Bounds on the spread of a π₁ hole in 2-thiouracil

2-Thiouracil, C₄H₄N₂OS, is the planar ring NH–C(S)–NH–C(O)–CH–CH, numbered 1 to 6 in that order, with S7 on C2 and O8 on C4. The ring atoms lie on a circle in the yz plane, with z pointing from its centre to N1 and numbers increasing from +z towards +y, and outside bonds are radial. It has N1–C2 = 1.37, C2–N3 = 1.37, N3–C4 = 1.40, C4–C5 = 1.47, C5–C6 = 1.36, C6–N1 = 1.37, C2–S7 = 1.67, C4–O8 = 1.22, N–H = 1.01 and C–H = 1.09 Å. Ĥ is the Coulomb Hamiltonian of 10 π electrons (56 more are frozen) in 8 orbitals: π₁² π₂² π₃² π₄² π₅² of Hartree–Fock (RHF) in cc-pVDZ, and the 3 virtual π combinations closest to the STO-3G space. Its rounded integrals define a finite-basis problem, not the continuum one. Energies are in eV, with totals counted from E(RHF) = −735.139 Eh. The Fock levels are π₁ −17.94, π₂ −15.43 (33% on N1), π₃ −13.46 (32% on N3), π₄ −10.57, π₅ −8.95 (63% on S7), π₆ 4.53 (31% on C6), π₇ 5.08 (33% on C2) and π₈ 10.03 (31% on C4). Percentages are uncertified weights of orbitals on atoms and, below, of vectors in excitations i → a of the RHF determinant (only the largest are listed).

ψ is the lowest of 1176 ¹A′ states (in Cs). An electron is suddenly removed from π₁. Bound the probability F(t) that the ion is left less than t above ψ, from k Lanczos steps on the normalized hole state. Their diagonal and off-diagonal elements a_k and b_k are fixed by its first 2k energy moments (ψ comes from an untimed, verified diagonalization). Bounds are rounded outwards. Widths are taken from the printed bounds; other table entries, intermediate steps and diagnostics use unrounded values.

The π₁ spin orbital has occupation 0.9923, and its hole spreads over 2352 ²A″ states with mean a₁ = 17.889, against Koopmans' 17.94. The variance, b₁² = 4.092², is 12% π₂ π₄ → π₇, 8.3% π₁ π₅ → π₇ and 6.4% π₂ π₃ → π₆. By Cantelli, F(10) ≤ 4.092²/(4.092² + 7.889²) ≈ 0.213 and F(34) ≥ 16.111²/(4.092² + 16.111²) ≈ 0.939.

With a₂ = 26.641 and b₂ = 7.394, the orthonormal polynomials at t = 22 are p₁ = 4.111/4.092 = 1.0046 and p₂ = (−4.641×1.0046 − 4.092)/7.394 = −1.1840. So a line at 22 can hold at most 1/(1 + 1.0046² + 1.1840²) ≈ 0.294. It does so when the Lanczos matrix is extended to 3×3 with the diagonal element 22 − 7.394×1.0046/(−1.1840) ≈ 28.3, which gives the rounded weights 0.6812 at 15.5, 0.2932 at 22 and 0.0256 at 35.3. By the Chebyshev–Markov–Stieltjes inequalities, its weight below t, without and with that line, encloses the true one: F(22) is in [0.681, 0.975]. No gap is needed.

The chain goes on with (a, b) = (33.3, 11.1), (35.7, 14.4), …, and 32 steps take 210 ms. The table bounds F(t), and its last row the most that any cell of a fine partition of the energy axis can hold:
t | k = 1 | k = 2 | k = 4 | k = 8 | k = 16 | k = 32
10 | [0, 0.213] | [0, 0.053] | [0, 0.008] | [0, 0.005] | [0, 0.002] | [0, 0.002]
14 | [0, 0.526] | [0, 0.329] | [0, 0.178] | [0, 0.128] | [0, 0.072] | [0.002, 0.040]
16 | [0, 0.825] | [0, 0.817] | [0.016, 0.777] | [0.041, 0.752] | [0.134, 0.686] | [0.313, 0.505]
18 | [0, 1] | [0.193, 0.939] | [0.421, 0.869] | [0.520, 0.829] | [0.586, 0.802] | [0.709, 0.759]
20 | [0.210, 1] | [0.523, 0.959] | [0.603, 0.927] | [0.659, 0.892] | [0.722, 0.848] | [0.747, 0.818]
22 | [0.502, 1] | [0.681, 0.975] | [0.703, 0.963] | [0.739, 0.942] | [0.776, 0.910] | [0.805, 0.884]
26 | [0.796, 1] | [0.814, 0.999] | [0.855, 0.991] | [0.877, 0.985] | [0.902, 0.977] | [0.925, 0.968]
34 | [0.939, 1] | [0.963, 1] | [0.973, 1] | [0.979, 0.999] | [0.982, 0.998] | [0.985, 0.997]
any one line | ≤ 1 | ≤ 0.91 | ≤ 0.77 | ≤ 0.72 | ≤ 0.57 | ≤ 0.38

Diagonalization (uncertified) finds the main lines 0.33 at 15.21 (30% π₁ hole), 0.27 at 16.70 (25% π₁ hole), 0.058 at 16.88 (12% π₃ π₅ → π₆) and 0.029 at 21.98 (5.0% π₃ π₄ → π₈). The widest interval left, at t = 16, is 0.70 eV from the line at 16.70. At k = 32, the moments prove that no state of the ion holds half of the π₁ hole, so the orbital picture fails for it.

For each hole, the same bounds on F at a window's two ends bound the weight in it:
hole | occupation | a₁ | b₁ | k | heaviest Ritz line | window | weight in it
π₁ | 0.992 | 17.89 | 4.09 | 32 | 0.367 at 15.19 | 13 to 17 | [0.503, 0.748]
π₂ | 0.987 | 15.67 | 4.47 | 32 | 0.651 at 13.31 | 11 to 15 | [0.697, 0.739]
π₃ | 0.983 | 13.72 | 4.11 | 32 | 0.747 at 12.04 | 10 to 14 | [0.768, 0.804]
π₄ | 0.976 | 10.99 | 4.13 | 32 | 0.853 at 9.59 | 8 to 12 | [0.854, 0.860]
π₅ | 0.988 | 9.04 | 3.29 | 32 | 0.927 at 8.19 | 6 to 10 | [0.927, 0.928]